Sturmian bounds for He₃H₆¹¹⁺ as a piece of the square lattice

Nuclei 1–9, of charges 2, 1, 1, 1, 2, 1, 1, 1, 2, are fixed in the xy plane at (0,0), (0,1), (1,1), (1,2), (2,2), (3,2), (3,3), (4,3) and (4,4), in units of 0.6. An electron in ℝ³, at distances r₁, …, r₉ from them, has H = −½Δ − 2/r₁ − 1/r₂ − 1/r₃ − 1/r₄ − 2/r₅ − 1/r₆ − 1/r₇ − 1/r₈ − 2/r₉ in atomic units. We enclose its ground energy E.

Bounds are rounded outwards (lower ones down, upper ones up), and the ratios Mv/v up for E's lower bound and down for its upper one. Gaps and percentages of −E come from the printed bounds.

The point group C₂h makes the sites within {1,9}, {2,8}, {3,7} and {4,6} equivalent. The table gives the distances Rᵢⱼ, the potential of the other charges Zⱼ, and ⟨H⟩ (rounded up) in each nucleus's own 1s orbital. Distances, overlaps and matrices are shown rounded, but used unrounded.
site | to 1,9 | to 2,8 | to 3,7 | to 4,6 | to 5 | Σ Zⱼ/Rᵢⱼ | 1s energy
1 | 3.39 | 0.6, 3 | 0.849, 2.55 | 1.34, 2.16 | 1.70 | 6.55 | −8.08
2 | 0.6, 3 | 2.68 | 0.6, 2.16 | 0.849, 1.90 | 1.34 | 9.70 | −7.08
3 | 0.849, 2.55 | 0.6, 2.16 | 1.70 | 0.6, 1.34 | 0.849 | 10.6 | −7.71
4 | 1.34, 2.16 | 0.849, 1.90 | 0.6, 1.34 | 1.2 | 0.6 | 10.7 | −7.79
5 | 1.70 (×2) | 1.34 (×2) | 0.849 (×2) | 0.6 (×2) | – | 9.54 | −10.6
Site 5 gives E ≤ −10.6, and merging all 12 units of charge gives E ≥ −72.

In the inner product of −½Δ + k²/2, k/rᵢ = Σₙ Pᵢₙ/n, where Pᵢₙ projects on the n² Sturmians of shell n about site i (hydrogen orbitals, all with exponent k). So H ≥ −k²/2 exactly when K = Σ ZᵢPᵢₙ/n is at most k (Birman–Schwinger). Past shell N, replacing 1/n by 1/(N+1) raises K and gives a lower bound on E, while replacing it by 0 gives an upper bound. As Σₙ Pᵢₙ = 1, either leaves a finite matrix.

For N = 1, K ≤ 6 + ½Σ ZᵢPᵢ₁, and that sum's nonzero eigenvalues are those of Mᵢⱼ = S(Rᵢⱼ)Zⱼ, with the overlap S(R) = (1+kR)e^(−kR). For a positive v, the top one lies between the least and greatest (Mv)ᵢ/vᵢ (Collatz–Wielandt). At k = 7.1, S(0.6) = 0.074, S(0.849) = 0.017, S(1.2) = 0.0019, S(1.34) = 0.00077 and the rest are under 0.0005. Here are M, with its columns summed over equivalent sites, and a v:
M | 1,9 | 2,8 | 3,7 | 4,6 | 5 | v | Mv/v
1 | 2.000 | 0.074 | 0.017 | 0.001 | <0.001 | 1 | 2.093
2 | 0.149 | 1.000 | 0.074 | 0.017 | 0.002 | 1 | 1.242
3 | 0.034 | 0.074 | 1.000 | 0.075 | 0.034 | 1 | 1.218
4 | 0.002 | 0.017 | 0.075 | 1.002 | 0.149 | 1 | 1.245
5 | <0.001 | 0.002 | 0.034 | 0.149 | 2 | 1 | 2.185
So K ≤ 6 + 2.185/2 ≤ 7.1, and E ≥ −25.205.
For the upper bound, K ≥ Σ ZᵢPᵢ₁. At k = 3.1, S(0.6) = 0.445, S(0.849) = 0.262, S(1.2) = 0.114, S(1.34) = 0.081, S(1.70) = 0.032, S(1.90) = 0.019, S(2.16) = 0.0094, S(2.55) = 0.0033, S(2.68) = 0.0023, S(3) = 0.00094 and the rest are under 0.0005. Here are M, with its columns summed over equivalent sites, and a v:
M | 1,9 | 2,8 | 3,7 | 4,6 | 5 | v | Mv/v
1 | 2.001 | 0.446 | 0.265 | 0.090 | 0.065 | 9 | 3.163
2 | 0.892 | 1.002 | 0.455 | 0.281 | 0.161 | 10 | 3.111
3 | 0.530 | 0.455 | 1.032 | 0.526 | 0.523 | 13 | 3.120
4 | 0.180 | 0.281 | 0.526 | 1.114 | 0.890 | 14 | 3.190
5 | 0.130 | 0.161 | 0.523 | 0.890 | 2 | 20 | 3.102
So K reaches 3.102 ≥ 3.1, and E ≤ −4.805.

More shells, with k tuned, give these bounds in interval arithmetic. Only functions invariant under C₂h are needed, as the ground state is positive.
N | functions | tail 12/(N+1) | lower | upper | gap/(−E) | time
1 | 5 | 6 | −24.6 | −4.8 | 176% | 40 ms
2 | 18 | 4 | −15.3 | −6.9 | 75% | 20 ms
3 | 46 | 3 | −12.7 | −8.5 | 37% | 20 ms
4 | 90 | 12/5 | −11.9 | −9.6 | 20% | 30 ms
6 | 252 | 12/7 | −11.37 | −10.89 | 4.3% | 90 ms
8 | 540 | 4/3 | −11.31 | −11.17 | 1.2% | 0.4 s
12 | 1638 | 12/13 | −11.278 | −11.249 | 0.26% | 3.8 s
From N = 8 to 12 the gap falls like N^−3.9. The upper bound passes site 5's −10.6 by N = 6. An uncertified Ritz calculation in 414 Gaussians gives −11.268.

A cut only misprices the weight beyond it. Here, uncertified, are the N = 12 trial state's weights ⟨Pᵢₙ⟩ in percent, the Gaussians' ⟨1/rᵢ⟩ = −∂E/∂Zᵢ, and the same derivative of the N = 2 lower bound.
site | n=1 | 2 | 3 | 4 | 5 | 6 | 7 | n>7 | ⟨1/rᵢ⟩ | at N=2
1 | 0.9 | 3.0 | 8.9 | 18.0 | 24.6 | 21.1 | 11.4 | 12.1 | 0.636 | 1.68
2 | 2.7 | 9.1 | 18.8 | 25.9 | 21.7 | 11.6 | 4.8 | 5.4 | 0.824 | 1.65
3 | 11.7 | 25.0 | 31.1 | 19.6 | 7.5 | 2.4 | 1.1 | 1.6 | 1.25 | 1.79
4 | 20.0 | 37.4 | 27.2 | 10.3 | 2.8 | 1.1 | 0.4 | 0.8 | 1.54 | 2.10
5 | 54.9 | 31.1 | 10.4 | 2.2 | 0.9 | 0.1 | 0.2 | 0.2 | 2.26 | 4.30
So ⟨−½Δ⟩ ≈ −11.27 + 4×0.636 + 2×0.824 + 2×1.25 + 2×1.54 + 2×2.26 ≈ 3.0. Cutting only some sites from 8 shells to 2 drops the lower bound from −11.31 to −13.26 for {1,9} (17% of −E), −11.92 for {2,8} (5.4%), −11.56 for {3,7} (2.2%), −11.44 for {4,6} (1.2%) and −11.34 for {5} (0.27%).

Changing the charge of {1,9}, at N = 8:
charge | E
0.5 | [−9.427, −9.366]
1 | [−10.045, −9.963]
1.5 | [−10.67, −10.56]
2 | [−11.31, −11.17]
2.5 | [−11.97, −11.79]
3 | [−12.77, −12.42]
E is concave in it, with slope −2⟨1/r₁⟩. So the chords from 2 to 0.5 and 2.5 prove 0.58 ≤ ⟨1/r₁⟩ ≤ 0.800.